A local energy with a node for a quadratic-plus-quartic potential in three dimensions

(a) A particle in three dimensions has H = −∇² + V with V = 2r⁴ − r²/4 (ħ²/2m = 1). E₀ < E₁ < … are its levels among radial states. Bound the excited level E₁.
(b) As in (a), with V = 2r⁴ − r².

Bounds are rounded outwards (lower ones down, upper ones up). Gaps and percentages come from the rounded numbers as printed.

(a) Here ∇²ψ = ψ″ + 2ψ′/r, with weight r².

Let ξ = P exp(−∫W dr) have one node. States that vanish at ξ's node form a subspace of codimension one, on which Barta's argument works on each side, so E₁ ≥ inf U with U = Hξ/ξ = V + div W − W² + (2WP′ − ∇²P)/P and div W = W′ + 2W/r. W is chosen to cancel the pole, and primes mean d/dr.

Take P = r² − 2/3 and W = 9r/4. Then
  2WP′ − ∇²P = 9r² − 6 = 9(r² − 2/3)
  V + div W − W² = 2r⁴ − 85r²/16 + 27/4
  U = 2r⁴ − 85r²/16 + 63/4
  U − 73/6 = 2r⁴ − 85r²/16 + 43/12 = 2(r² − 85/64)² + 341/6144 ≥ 0
so E₁ ≥ 73/6 > 12.16.

Upper bound. The eigenvalues of H on any two-dimensional subspace, its Ritz values, lie above E₀ and E₁ in turn. Take φ = e^(−5r²/4) and the orthogonal χ = (r² − 3/5)φ. Matrix elements are taken as (g, Hh) = ∫(g′h′ + Vgh). Averaging over the normalized φ², ⟨rⁿ⁺²⟩/⟨rⁿ⟩ = (n + 3)/5, so ⟨r²⟩ = 3/5, ⟨r⁴⟩ = 3/5, ⟨r⁶⟩ = 21/25 and ⟨r⁸⟩ = 189/125. Then
  (φ, Hφ) = ⟨2r⁴ + 6r²⟩ = 6/5 + 18/5 = 24/5
  (φ, Hχ) = ⟨2r⁶ + 24r⁴/5 − 43r²/5⟩ = 42/25 + 72/25 − 129/25 = −3/5
  (χ, Hχ) = ⟨2r⁸ + 18r⁶/5 − 412r⁴/25 + 304r²/25⟩ = 378/125 + 378/125 − 1236/125 + 912/125 = 432/125
  ‖χ‖² = ⟨r⁴ − 6r²/5 + 9/25⟩ = 3/5 − 18/25 + 9/25 = 6/25
The Ritz values solve (E − 24/5)(E − 72/5) = 3/2, so E₀ ≤ 48/5 − √((24/5)² + 3/2) = 48/5 − √2454/10 < 4.65 and E₁ ≤ 48/5 + √((24/5)² + 3/2) = 48/5 + √2454/10 < 14.56.

So 12.16 ≤ E₁ ≤ 14.56, a gap of 25% of the spacing E₁ − E₀ (9.75). Numerically (uncertified) E₁ ≈ 14.361. On the same scale the lower bound misses it by 23%, and the upper by 2.0%.

(b) Take P = r² − 2/3 and W = 9r/4. Then
  2WP′ − ∇²P = 9r² − 6 = 9(r² − 2/3)
  V + div W − W² = 2r⁴ − 97r²/16 + 27/4
  U = 2r⁴ − 97r²/16 + 63/4
  U − 89/8 = 2r⁴ − 97r²/16 + 37/8 = 2(r² − 97/64)² + 63/2048 ≥ 0
so E₁ ≥ 89/8 > 11.12.

Upper bound. Take φ = e^(−5r²/4) and the orthogonal χ = (r² − 3/5)φ. Averaging over the normalized φ², ⟨rⁿ⁺²⟩/⟨rⁿ⟩ = (n + 3)/5, so ⟨r²⟩ = 3/5, ⟨r⁴⟩ = 3/5, ⟨r⁶⟩ = 21/25 and ⟨r⁸⟩ = 189/125. Then
  (φ, Hφ) = ⟨2r⁴ + 21r²/4⟩ = 6/5 + 63/20 = 87/20
  (φ, Hχ) = ⟨2r⁶ + 81r⁴/20 − 163r²/20⟩ = 42/25 + 243/100 − 489/100 = −39/50
  (χ, Hχ) = ⟨2r⁸ + 57r⁶/20 − 779r⁴/50 + 1189r²/100⟩ = 378/125 + 1197/500 − 2337/250 + 3567/500 = 801/250
  ‖χ‖² = ⟨r⁴ − 6r²/5 + 9/25⟩ = 3/5 − 18/25 + 9/25 = 6/25
The Ritz values solve (E − 87/20)(E − 267/20) = 507/200, so E₀ ≤ 177/20 − √((9/2)² + 507/200) < 4.08 and E₁ ≤ 177/20 + √((9/2)² + 507/200) < 13.63.

So 11.12 ≤ E₁ ≤ 13.63, a gap of 27% of the spacing E₁ − E₀ (9.37). Numerically (uncertified) E₁ ≈ 13.411. On the same scale the lower bound misses it by 24%, and the upper by 2.3%.